Barta's bound for the XXZ model on a polyhedron of 12 triangles and 10 quadrilaterals

For 18 spins 1/2, H = Σ (−SᵢˣSⱼˣ − SᵢʸSⱼʸ + 0.5 SᵢᶻSⱼᶻ) over 38 bonds: the path 1–2–…–18, 1–7, 1–9, 2–4, 2–6, 3–5, 3–6, 4–9, 4–10, 5–11, 6–12, 7–12, 7–18, 8–16, 9–15, 10–13, 10–15, 12–18, 14–17, 14–18, 15–17, 16–18. Bound the lowest energy E with total Sᶻ = 0, and the step from E to the lowest energy with Sᶻ = 1.

Bounds are rounded outwards (lower ones down, upper ones up) unless marked “about”, and the stars' minima are rounded down. Errors and the step's range come from the printed bounds.

Every exchange element is −1/2, though the graph has odd loops, so E ≥ min Hψ/ψ for any ψ > 0 on the 48,620 configurations with 9 spins down. If a counts antiparallel bonds, ψ = 1 has Hψ/ψ = 4.75 − 0.75a. As a is at most 32 and averages 38×2×9×9/(18×17) = 342/17, −19.25 ≤ E ≤ −10.338.

Take ψ = tᵃ with t = 1.17. Exchanging an antiparallel bond's spins adds −½t^(the change in a) to the diagonal energy. The worst configuration at 12 of the 23 values of a:
a | configurations | down spins of the worst | Hψ/ψ
32 | 4 | {2,3,5,7,9,10,12,14,16} | −3.25 − ½(2t⁻² + 4t⁻³ + 12t⁻⁴ + 10t⁻⁵ + 4t⁻⁶) ≥ −11.492
29 | 32 | {1,3,5,7,9,10,12,14,16} | −2.5 − ½(t³ + 1 + 8t⁻² + 5t⁻³ + 8t⁻⁴ + 6t⁻⁵) ≥ −11.787
27 | 368 | {1,3,5,7,10,12,14,15,16} | −2 − ½(t² + 2t + 3 + 3t⁻¹ + 6t⁻² + 6t⁻³ + 6t⁻⁴) ≥ −12.303
25 | 1288 | {1,3,4,7,8,11,12,14,15} | −1.5 − ½(2t² + t + 5 + 7t⁻¹ + 6t⁻² + 2t⁻³ + 2t⁻⁴) ≥ −12.295
23 | 4192 | {1,3,6,7,8,10,11,14,15} | −1 − ½(t⁴ + 2t² + 5t + 4 + 5t⁻¹ + 6t⁻²) ≥ −12.560
21 | 7064 | {1,3,5,7,8,11,13,14,17} | −0.5 − ½(2t³ + 4t² + 6t + 7 + 2t⁻¹) ≥ −12.705
19 | 6040 | {3,6…10,13,14,15} | −½(t⁴ + 4t³ + 6t² + 2t + 5 + t⁻¹) ≥ −12.345
17 | 3464 | {4,6…10,12,13,15} | 0.5 − ½(4t⁴ + 3t³ + 2t² + 8t) ≥ −11.700
15 | 1216 | {1,6…12,15} | 1 − ½(2t⁶ + 2t⁴ + 6t³ + 2t² + 3t) ≥ −11.368
13 | 520 | {1,4,7…13} | 1.5 − ½(2t⁶ + 2t⁵ + 4t⁴ + 3t³ + 2t) ≥ −10.578
11 | 16 | {1,2,3,4,6…10} | 2 − ½(2t⁶ + t⁵ + 2t⁴ + t³ + 4t² + t) ≥ −7.659
8 | 8 | {1…9} | 2.75 − ½(4t⁶ + 2t⁵ + 2t⁴) ≥ −6.447
The other values of a give at least −12.694, so E ≥ −12.705.

For comparison, a star of d bonds with Sᶻ = m has its lowest level at −Δ/4 − ½√((d+1)²/4 + (Δ² − 1)m²) if |m| ≤ (d − 1)/2, where Δ = 0.5 is the zz coupling. Its polarized states, at Δd/4, lie higher. H is half the sum of the stars of 3, 4 and 5 bonds around every site, with the minima −0.125 − 4/4, −0.125 − ½√(2.5² − 0.75×0.5²) and −0.125 − 6/4, so E ≥ ½(−4×1.125 − 6×1.357 − 8×1.625) = −12.821.

The eigenvector certifies −11.55602 ≤ E ≤ −11.55601. Barta's and Rayleigh's bounds, each optimized, with parameters counted after symmetry and errors relative to that upper end:
  tᵃ (1 parameter, 0.2 s): −12.696 (9.9%) and −11.423 (1.2%)
  a factor per bond (7 parameters, 0.2 s): −12.468 (7.9%) and −11.452 (0.90%)
  + pairs at distance 2 (19 parameters, 0.5 s): −12.045 (4.2%) and −11.539 (0.15%)
  + all pairs (29 parameters, 0.8 s): −11.911 (3.1%) and −11.5494 (0.057%)
Rayleigh's best t is about 1.203, and at its unrounded value Barta's bound is about −13.2.

With 8 spins down, such functions give [−11.759, −11.3453]. So by them alone the step lies between −11.759 + 11.5494 = −0.2096 and −11.3453 + 11.911 = 0.5657, which doesn't even show its sign. That sector's eigenvector certifies [−11.35344, −11.35343], and the two eigenvectors narrow the difference to [0.20257, 0.20259].